Smearing bounds for an electron gas in three bands

Point charges Z fill space on a rigid background of charge density −3/(4πr_s³), with Coulomb forces, in Hartree units. We bound the ground-state energy per particle, ε, at r_s = 0.3, 1.5, 8 and 40.

Species | Fixed share | Z | Mass | Statistics
A | 0.1 | 1 | 1 | Fermi, four flavours
B | 0.2 | 1 | 2 | Fermi, six flavours
C | 0.7 | 1 | 5 | Fermi, six flavours

Bounds are rounded outwards (lower ones down, upper ones up) unless marked ≈, and each species' trial energy is rounded up. Gaps come from the printed numbers.

Following Lieb and Narnhofer, smear each charge over a radius R, with a share Q(y) of it within yR. By Newton's theorem that lowers the repulsion, and with the self-energies Z²α/R added the electrostatic energy is positive. Here α = (1 + ∫₀¹Q²/y² dy)/2. The background costs ZβR²/(2r_s³) more, with β = ∫₀¹y² dQ. The best R = r_s∛(Zα/β) bounds the potential energy by −cZ^(5/3)/r_s, where c = (3/2)∛(α²β).

(a) The density ∝ y²(1 + 5y³)(1 − y) has Q = (72/37)y⁵ − (60/37)y⁶ + (225/37)y⁸ − (200/37)y⁹, so Q²/y² = (5184/1369)y⁸ − (8640/1369)y⁹ + (3600/1369)y¹⁰ + (32400/1369)y¹¹ − (55800/1369)y¹² + (24000/1369)y¹³ + (50625/1369)y¹⁴ − (90000/1369)y¹⁵ + (40000/1369)y¹⁶. Then 2α = 1 + 576/1369 − 864/1369 + 3600/15059 + 2700/1369 − 55800/17797 + 12000/9583 + 3375/1369 − 5625/1369 + 40000/23273 = 27792027/23296273, and β = 360/259 − 45/37 + 180/37 − 1800/407 = 1755/2849. So ∛(α/β) = 0.9893 and c ≤ 0.9044.

(b) The density ∝ (1 + 2y)(1 − y)² has Q = 5y³ − 9y⁵ + 5y⁶, so Q²/y² = 25y⁴ − 90y⁶ + 50y⁷ + 81y⁸ − 90y⁹ + 25y¹⁰. Then 2α = 1 + 5 − 90/7 + 25/4 + 9 − 9 + 25/11 = 513/308, and β = 3 − 45/7 + 15/4 = 9/28. So ∛(α/β) = 1.373 and c ≤ 0.9096.

(c) The density ∝ (1 + 5y²)(1 − y⁵) has Q = (8/17)y³ + (24/17)y⁵ − (3/17)y⁸ − (12/17)y¹⁰, so Q²/y² = (64/289)y⁴ + (384/289)y⁶ + (576/289)y⁸ − (48/289)y⁹ − (336/289)y¹¹ − (576/289)y¹³ + (9/289)y¹⁴ + (72/289)y¹⁶ + (144/289)y¹⁸. Then 2α = 1 + 64/1445 + 384/2023 + 64/289 − 24/1445 − 28/289 − 288/2023 + 3/1445 + 72/4913 + 144/5491 = 4059948/3267145, and β = 24/85 + 120/119 − 12/85 − 10/17 = 334/595. So ∛(α/β) = 1.034 and c ≤ 0.9010.

The uniform ball has α = β = 3/5 and c = 9/10, the best of these. Ideal Fermi seas bound the kinetic energy by (0.1 × 0.14996 + 0.2 × 0.090835 + 0.7 × 0.083758)/r_s² ≈ 0.091794/r_s². From above, fermions take the best of a Fermi sea, a polarized one and a polarized determinant of Gaussians on a bcc lattice. The species are either mixed but independent, or apart in neutral domains, and the table has each one's energy per particle.

r_s | 0.3 | 1.5 | 8 | 40
ε ≥, (a) | −1.995 | −0.5622 | −0.1117 | −0.02256
ε ≥, (b) | −2.013 | −0.5657 | −0.1123 | −0.02269
ε ≥, (c) | −1.984 | −0.5599 | −0.1112 | −0.02247
ε ≥, uniform balls | −1.981 | −0.5593 | −0.1111 | −0.02245
A mixed | 1.104 (sea) | −0.0458 (sea) | −0.0311 (crystal) | −0.00852 (crystal)
B mixed | 0.391 (sea) | −0.0917 (polarized) | −0.0445 (crystal) | −0.01122 (crystal)
C mixed | −0.009 (sea) | −0.2260 (crystal) | −0.0746 (crystal) | −0.01766 (crystal)
ε ≤, mixed | 0.183 | −0.1811 | −0.0642 | −0.01545
A apart | 6.523 (sea) | 0.0670 (sea) | −0.0457 (crystal) | −0.01646 (crystal)
B apart | 1.893 (sea) | −0.0937 (sea) | −0.0653 (crystal) | −0.01819 (crystal)
C apart | 0.122 (sea) | −0.2309 (crystal) | −0.0823 (crystal) | −0.01974 (crystal)
ε ≤, apart | 1.117 | −0.1736 | −0.0752 | −0.01910
best gap/(0.9/r_s) | 72% | 63% | 32% | 15%